Ising model on the breathing square lattice, with J₁, J₂, J₃, W and h

The infinite breathing square lattice has sites (0,0), (3,0), (0,3), (3,3), repeated with periods (7,0) and (0,7), with metric R² = x² + y². Each site has a spin σ = ±1, and H = Σ J σᵢσⱼ + Σ W σᵢσⱼσₖ − Σ h σᵢ, counting each pair once, with couplings labelled by symmetry class. W acts on every image of the right triangle (0,0), (3,0), (0,3) (1 per site).

class | R² | example | pairs per site
1 | 9 | (0,0) to (3,0) | 1
2 | 16 | (−4,0) to (0,0) | 1
3 | 18 | (0,0) to (3,3) | 1/2

Bound the ground-state energy per site, E₀, for (J₁, J₂, J₃, W, h) = (8, −1, 9, 3, 3), (5, −1, 1, −1, 5) and (−4, 3, 1, −1, 1).

With spatial averages M = ⟨σ⟩, C = ⟨σᵢσⱼ⟩ and T = ⟨σᵢσⱼσₖ⟩, the energy per site is E = J₁C₁ + J₂C₂ + (1/2)J₃C₃ + WT − hM. An inequality that holds in every state of a small cluster can be averaged over all the cluster's symmetry images. That makes it a linear constraint on these moments in any configuration, periodic or not. Below, a, b, c, … are the values on a cluster's sites, in order, and brackets give the classes of their pairs. Each step adds a constraint that the last optimum violates, and minimizes E again. The steps were picked from a wider search, with the final certificate known.

For (8, −1, 9, 3, 3), E = −3M + 8C₁ − C₂ + (9/2)C₃ + 3T. Term by term, E ≥ −39/2 at the moments (M, C₁, C₂, C₃, T) = (1, −1, 1, −1, −1).
On the pair a (0,0), b (3,3) [in class 3], L₁ = ⟨(1−a)(1−b)⟩ = 1 − 2M + C₃ ≥ 0. It was −2 at the last optimum; now linear programming gives E ≥ −33/2 at (0, −1, 1, −1, −1).
On the right triangle a (0,0), b (3,0), c (0,3) [ab, ac in class 1; bc in 3], ⟨(a+b+c)²⟩ = 3 + 4C₁ + 2C₃ ≥ 1, as the sum is odd, so L₂ = 1 + 2C₁ + C₃ ≥ 0. It was −2; now E ≥ −21/2 at (1, −1, 1, 1, −1).
On (0,0), (3,0) [in class 1], L₃ = ⟨(1−a)(1−b)⟩ = 1 − 2M + C₁ ≥ 0. It was −2; now E ≥ −55/6 at (1/3, −1/3, 1, −1/3, −1).
On the square a (0,0), b (3,0), c (0,3), d (3,3) [ab, ac, bd, cd in 1; ad, bc in 3], ⟨(a+b+c+d−1)²⟩ = 5 − 8M + 8C₁ + 4C₃ ≥ 1, so L₄ = 1 − 2M + 2C₁ + C₃ ≥ 0. It was −2/3; now E ≥ −17/2 at (0, 0, 1, −1, −1).
On (0,0), (3,0), (0,3) [ab, ac in 1; bc in 3; abc in T], L₅ = ⟨(1+a)(1+b)(1+c)⟩ = 1 + 3M + 2C₁ + C₃ + T ≥ 0. It was −1; now E ≥ −73/10 at (1/5, 0, 1, −3/5, −1).
On the sites of L₅, L₆ = ⟨(1+a)(1−b)(1−c)⟩ = 1 − M − 2C₁ + C₃ + T ≥ 0. It was −4/5; now E ≥ −71/10 at (1/5, −1/5, 1, −1/5, −1).
On the square a (0,0), b (3,0), c (0,3), d (3,3), add these lines, whose means follow the arrows:
  a + b + c + d → 4M
  2(ab + ac + bd + cd) → 8C₁
  2(ad + bc) → 4C₃
  3(abc + abd + acd + bcd) → 12T
Over 2⁴ states the least sum is −4, so L₇ = 1 + M + 2C₁ + C₃ + 3T ≥ 0. It was −12/5; now E ≥ −11/2 at (0, 0, 1, −1, 0).
The certificate is E + 11/2 = (8/3)L₄ + (1/2)L₅ + (5/6)L₇ + (1 − C₂) + (1/2)(1 + C₃), in which no term is negative. From above, a search of periodic cells suggests σ = −1 only where y ≡ 0 mod 2 (8-site cell). Per cell 4 of 8, 0 of 8 and 4 of 4 pairs are antiparallel, which matches the optimum, so E₀ = −11/2.
Relative to the ordering energy (a uniformly random configuration’s energy minus this one’s), 11/2, the gap went 255%, 200%, 91%, 67%, 55%, 33%, 29%, 0, and dropping one constraint reopens it to 18% (L₄) or 29% (L₇). Dropping just L₅ costs nothing. For general couplings the multipliers are (2J₁ − W + h)/6 on L₄, (J₁ − W − h)/4 on L₅, (5W + h − J₁)/12 on L₇, −J₂ on (1 − C₂) and (J₃ − J₁)/2 on (1 + C₃). Varying J₂ alone, the proof holds for J₂ ≤ 0. Above 0 the structure is beaten by σ = −1 only where 2x + y ≡ 0, 2, 3, 13 mod 14 (8-site cell), with moments (0, 0, −1, −1, 0).

For (5, −1, 1, −1, 5), E = −5M + 5C₁ − C₂ + (1/2)C₃ − T. With L₁ to L₇, E ≥ −13/2 at (0, −1, 1, 1, 1).
On the sites of L₅, L₈ = ⟨(1−a)(1−b)(1−c)⟩ = 1 − 3M + 2C₁ + C₃ − T ≥ 0. It was −1; now E ≥ −11/2 at (0, −1, 1, 1, 0).
The certificate is E + 11/2 = (1/4)L₇ + (7/4)L₈ + (1 + C₁) + (1 − C₂) + (3/2)(1 − C₃). Take σ = −1 only where x + y ≡ 0 mod 2 (8-site cell). Per cell 8 of 8, 0 of 8 and 0 of 4 pairs are antiparallel, which matches the optimum, so E₀ = −11/2.
Relative to the ordering energy, 11/2, the gap went 18%, 0, and dropping one constraint reopens it to 18% (L₈). Dropping just L₇ costs nothing. The simpler choice of σ = −1 only where x + y ≡ 0, 6 mod 7 (4-site cell) has moments (0, −1, −1, 1, 0), so the certificate's nonzero term is 1 − C₂ = 2, and it lies 2 above the lower bound.

For (−4, 3, 1, −1, 1), E = −M − 4C₁ + 3C₂ + (1/2)C₃ − T. With L₁ to L₈, E ≥ −17/2 at (1, 1, −1, 1, 1).
On (−4,0), (0,0) [in class 2], L₉ = ⟨(1−a)(1−b)⟩ = 1 − 2M + C₂ ≥ 0. It was −2; now E ≥ −8 at (0, 1, −1, 0, 1).
On the sites of L₂, (b+c−a)² ≥ 1 gives L₁₀ = 1 − 2C₁ + C₃ ≥ 0. It was −1; now E ≥ −15/2 at (0, 1, −1, 1, 1).
On (0,0), (3,0), (0,3) [bc in class 3; abc in T], ⟨(1+a)(1−b)(1+c) + (1+a)(1+b)(1−c)⟩ = 2 + 2M − 2C₃ − 2T, so L₁₁ = 1 + M − C₃ − T ≥ 0. It was −1; now E ≥ −13/2 at (0, 1, −1, 1, 0).
The certificate is E + 13/2 = L₉ + (3/2)L₁₀ + L₁₁ + (1 − C₁) + 2(1 + C₂). Take σ = −1 only where x + y ≡ 0, 3, 6 mod 14 (8-site cell). Per cell 0 of 8, 8 of 8 and 0 of 4 pairs are antiparallel, which matches the optimum, so E₀ = −13/2.
Relative to the ordering energy, 13/2, the gap went 31%, 23%, 15%, 0, and dropping one constraint reopens it to 31% (L₉), 23% (L₁₀) or 15% (L₁₁). For general couplings the multipliers are (h − W)/2 on L₉, (J₃ − 2W)/2 on L₁₀, −W on L₁₁, 2W − J₁ − J₃ on (1 − C₁) and (2J₂ + W − h)/2 on (1 + C₂). Varying h alone, the proof holds for −1 ≤ h ≤ 5. Above 5 the structure is beaten by σ = +1 everywhere, with moments (1, 1, 1, 1, 1).

The searches whose results were kept took 0.5 s.